The ground-state spin of Cr₁₀Cu₃ as a 13-site fragment of the face-centred cubic lattice

Sites 1, 2, 5…11, 13 are Cr³⁺ (s = 3/2); sites 3, 4, 12 are Cu²⁺ (s = 1/2). H = Σ J Sᵢ·Sⱼ over 24 bonds (model values, cm⁻¹):
J = 20 on 1–3, 2–4, 3–5, 3–7, 3–9, 3–11, 4–6, 4–8, 4–10, 4–13, 5–12, 6–12, 9–12, 10–12
J = 8 on 5–11, 6–13, 9–11, 10–13
J = 4 on 1–5, 2–6, 5–9, 6–10, 7–9, 8–10
Without diagonalizing, which total spin from 1/2 to 33/2 has the least energy E(S)? M is the total Sᶻ.

Bounds are rounded outwards (lower ones down, upper ones up). Differences and the percentage come from the printed bounds.

Lieb–Mattis fails on the loop 1–3–5–1, with its 3 antiferromagnetic bonds. A best collinear state turns 3, 4, 5, 6, 9, 10 down and frustrates 3–5, 3–9, 4–6, 4–10, 5–9, 6–10, for an energy −336 + 2×78 = −180 and |M| = 5/2. A matrix-product state certifies E(3/2) ≤ −241.91. Any sector with a lower bound above that is out.

Split H − 36M into solvable pieces, whose minima add up to a lower bound. S(A) sums the spins on the sites A, and a ⊗ b → c gives the sizes of two spins and of their sum. M′ is a piece's own M:
  −2 S₅·S₉ is least at 3/2 ⊗ 3/2 → 3: 2×(−2.25) = −4.5; likewise S₆·S₁₀
  S₅·S₁₂ − 2M′ is least at 3/2 ⊗ 1/2 → 1: −1.25 − 2×1 = −3.25; likewise S₆·S₁₂, S₉·S₁₂ and S₁₀·S₁₂
  6 S₃·S(1,7) − 20M′ is least at 1/2 ⊗ 3 → 5/2: 6×(−2) − 20×(5/2) = −62; likewise S₄·S(2,8)
  14 S₃·S(1,5,7,9,11) is least at 1/2 ⊗ 15/2 → 7: 14×(−4.25) = −59.5; likewise S₄·S(2,6,8,10,13)
  2 S₅·S(1,11) − 9M′ is least at 3/2 ⊗ 3 → 7/2: 2×0 − 9×(7/2) = −31.5; likewise S₆·S(2,13), S₉·S(7,11) and S₁₀·S(8,13)
  2 S₅·S(1,12) − 7M′ is least at 3/2 ⊗ 2 → 5/2: 2×(−0.5) − 7×(5/2) = −18.5; likewise S₆·S(2,12), S₉·S(7,12) and S₁₀·S(8,12)
  17 S₁₂·S(5,6,9,10) is least at 1/2 ⊗ 6 → 11/2: 17×(−3.5) = −59.5
  3 S(3,5,9,11)² − 18M′ is least at spin 2: 3×6 − 18×2 = −18; likewise S(4,6,10,13)²
Bonds in several pieces get their full J: 14 + 6 = 20 on 1–3, 3–5, 3–11; 2×2 = 4 on 1–5; 6 − 2 = 4 on 5–9; 6 + 2 = 8 on 5–11; 17 + 2 + 1 = 20 on 5–12 (and bonds equivalent by symmetry). The pieces' fields total 20 + 9 + 7 = 36 on 1, 2, 7, 8; 20 + 18 = 38 on 3, 4; 18 + 9 + 7 + 2 = 36 on 5, 6, 9, 10; 18 + 2×9 = 36 on 11, 13; 4×7 + 4×2 = 36 on 12. The field in excess on single spins costs at most 2×2×(1/2) = 2. Subtract the squares' s(s+1) terms, 72. The sum is −2×4.5 − 4×3.25 − 2×62 − 2×59.5 − 4×31.5 − 4×18.5 − 59.5 − 2×18 − 2 − 72 = −634.5, so at M = S, E(S) ≥ −634.5 + 36S. That reaches −241.91 at S ≈ 10.91, and excludes S ≥ 23/2.

A moment bound minimizes ⟨H⟩ requiring only ⟨O†O⟩ ≥ 0 for spin polynomials O of a given degree (at degree 3, scalars and vectors on connected sites), and that S² acts as S(S+1) in the moments used. Optimality adds two facts about a sector's lowest state: ⟨[H, Sᵢ·Sⱼ×Sₖ]⟩ = 0, and ⟨[O, [H, O]]⟩ ≥ 0 for O = Σ c Sᵢ·Sⱼ. Certified bounds on E(S) (costs are for S = 9/2), with a dash where one wasn't run:
S | multiplets | degree 1 (23 moments, <0.1 s) ≥ | degree 2 (568, 0.5 s) ≥ | + optimality (568, 1 s) ≥ | + degree 3 (2236, 7 s) ≥ | trial ≤
1/2 | 61,538 | −391.98 | −245.50 | −244.92 | −242.62 | −241.85
3/2 | 111,144 | −392.62 | −245.76 | −245.18 | −242.84 | −241.91
5/2 | 140,532 | −392.66 | −245.80 | −245.24 | −242.89 | −241.51
7/2 | 147,224 | −392.66 | −245.80 | −245.23 | −242.89 | −241.57
9/2 | 134,500 | −392.66 | −245.62 | −245.04 | −242.70 | −241.63
11/2 | 109,416 | −392.66 | −244.41 | −243.85 | −241.53 | −240.57
13/2 | 79,968 | −392.66 | −241.43 | – | – | –
15/2 | 52,648 | −392.66 | −236.21 | – | – | –
17/2 | 31,176 | −392.34 | −227.06 | – | – | –
19/2 | 16,520 | −389.34 | −213.47 | – | – | –
21/2 | 7764 | −382.80 | −195.54 | – | – | –
The spins not listed are already excluded.

Degree 1 removes none; degree 2 removes S = 13/2 to 21/2; optimality removes none; degree 3 removes S = 11/2. E(3/2) is enclosed to 0.93 cm⁻¹ (0.38% of 241.91). The bounds don't decide among S = 1/2 to 9/2. The trial energy for S = 1/2 is 0.06 cm⁻¹ above that for 3/2, and E(1/2) is enclosed to 0.77.